Squares of differential operators for a position-dependent mass

(a) On the line, with p = −i d/dx, let H = (1/2)px²p + p² + 6x² − (1/2)x. Enclose E₀, the infimum of ⟨H⟩.
(b) As in (a), with H = (1/2)px²p + p² + 6x² − 4x.
(c) As in (a), with H = (1/2)px²p + p² + 6x² − 6x.

Bounds are rounded outwards (lower ones down, upper ones up). Gaps and percentages come from the rounded numbers as printed.

(a) H is real, so take ψ real. Products are reduced by parts: ∫fψψ′ = −½∫f′ψ².

The squares
  (1/2)‖xψ′‖² = ⟨(1/2)px²p⟩
  ‖ψ′ + (12/5)xψ − (1/10)ψ‖² = ⟨p² + (144/25)x² − (12/25)x − 239/100⟩
  (6/25)‖xψ − (1/24)ψ‖² = ⟨(6/25)x² − (1/50)x + 1/2400⟩
add up to ⟨H − 1147/480⟩, so E₀ ≥ 1147/480 > 2.389.

Mixing xψ′ into the squares does better:
  (1/2)‖xψ′ + (1/10)xψ + (3/5)ψ‖² = ⟨(1/2)px²p + (1/200)x² − (1/25)x − 3/25⟩
  ‖ψ′ + (12/5)xψ − (1/10)ψ‖² = ⟨p² + (144/25)x² − (12/25)x − 239/100⟩
  (47/200)‖xψ + (2/47)ψ‖² = ⟨(47/200)x² + (1/50)x + 1/2350⟩
These add up to ⟨H − 2359/940⟩, so E₀ ≥ 2359/940 > 2.509.

The state e^(−5x²/4) has ⟨px²p⟩ = 3/4, ⟨p²⟩ = 5/4, ⟨x²⟩ = 1/5 and ⟨x⟩ = 0, so E₀ ≤ 3/8 + 5/4 + 6/5 = 113/40 = 2.825.

So 2.509 ≤ E₀ ≤ 2.825, a gap of 12% of the height above the least value of H's Weyl symbol (2.56). Numerically (uncertified) E₀ ≈ 2.7994. On the same scale the lower bounds 2.389 and 2.509 miss it by 16% and 11%, and the upper by 1.0%.

(b) The squares
  (1/2)‖xψ′‖² = ⟨(1/2)px²p⟩
  ‖ψ′ + (12/5)xψ − (4/5)ψ‖² = ⟨p² + (144/25)x² − (96/25)x − 44/25⟩
  (6/25)‖xψ − (1/3)ψ‖² = ⟨(6/25)x² − (4/25)x + 2/75⟩
add up to ⟨H − 26/15⟩, so E₀ ≥ 26/15 > 1.733.

Mixing xψ′ into the squares does better:
  (1/2)‖xψ′ + xψ + (1/4)ψ‖² = ⟨(1/2)px²p + (1/2)x² − (3/4)x − 3/32⟩
  ‖ψ′ + (7/3)xψ − (2/3)ψ‖² = ⟨p² + (49/9)x² − (28/9)x − 17/9⟩
  (1/18)‖xψ − (5/4)ψ‖² = ⟨(1/18)x² − (5/36)x + 25/288⟩
These add up to ⟨H − 91/48⟩, so E₀ ≥ 91/48 > 1.895.

The state e^(−7(x − 1/3)²/6) has ⟨px²p⟩ = 95/108, ⟨p²⟩ = 7/6, ⟨x²⟩ = 41/126 and ⟨x⟩ = 1/3, so E₀ ≤ 95/216 + 7/6 + 41/21 − 4/3 = 3365/1512 < 2.226.

So 1.895 ≤ E₀ ≤ 2.226, a gap of 13% of the height above the least value of H's Weyl symbol (2.61). Numerically (uncertified) E₀ ≈ 2.1951. On the same scale the lower bounds 1.733 and 1.895 miss it by 18% and 11%, and the upper by 1.2%.

(c) The squares
  (1/2)‖xψ′‖² = ⟨(1/2)px²p⟩
  ‖ψ′ + (12/5)xψ − (6/5)ψ‖² = ⟨p² + (144/25)x² − (144/25)x − 24/25⟩
  (6/25)‖xψ − (1/2)ψ‖² = ⟨(6/25)x² − (6/25)x + 3/50⟩
add up to ⟨H − 9/10⟩, so E₀ ≥ 9/10 = 0.9.

Mixing xψ′ into the squares does better:
  (1/2)‖xψ′ + xψ + (1/60)ψ‖² = ⟨(1/2)px²p + (1/2)x² − (59/60)x − 59/7200⟩
  ‖ψ′ + (7/3)xψ − (13/12)ψ‖² = ⟨p² + (49/9)x² − (91/18)x − 167/144⟩
  (1/18)‖xψ + (7/20)ψ‖² = ⟨(1/18)x² + (7/180)x + 49/7200⟩
These add up to ⟨H − 209/180⟩, so E₀ ≥ 209/180 > 1.161.

The state e^(−5(x − 1/2)²/4) has ⟨px²p⟩ = 17/16, ⟨p²⟩ = 5/4, ⟨x²⟩ = 9/20 and ⟨x⟩ = 1/2, so E₀ ≤ 17/32 + 5/4 + 27/10 − 3 = 237/160 < 1.482.

So 1.161 ≤ E₀ ≤ 1.482, a gap of 12% of the height above the least value of H's Weyl symbol (2.68). Numerically (uncertified) E₀ ≈ 1.4268. On the same scale the lower bounds 0.900 and 1.161 miss it by 20% and 9.9%, and the upper by 2.1%.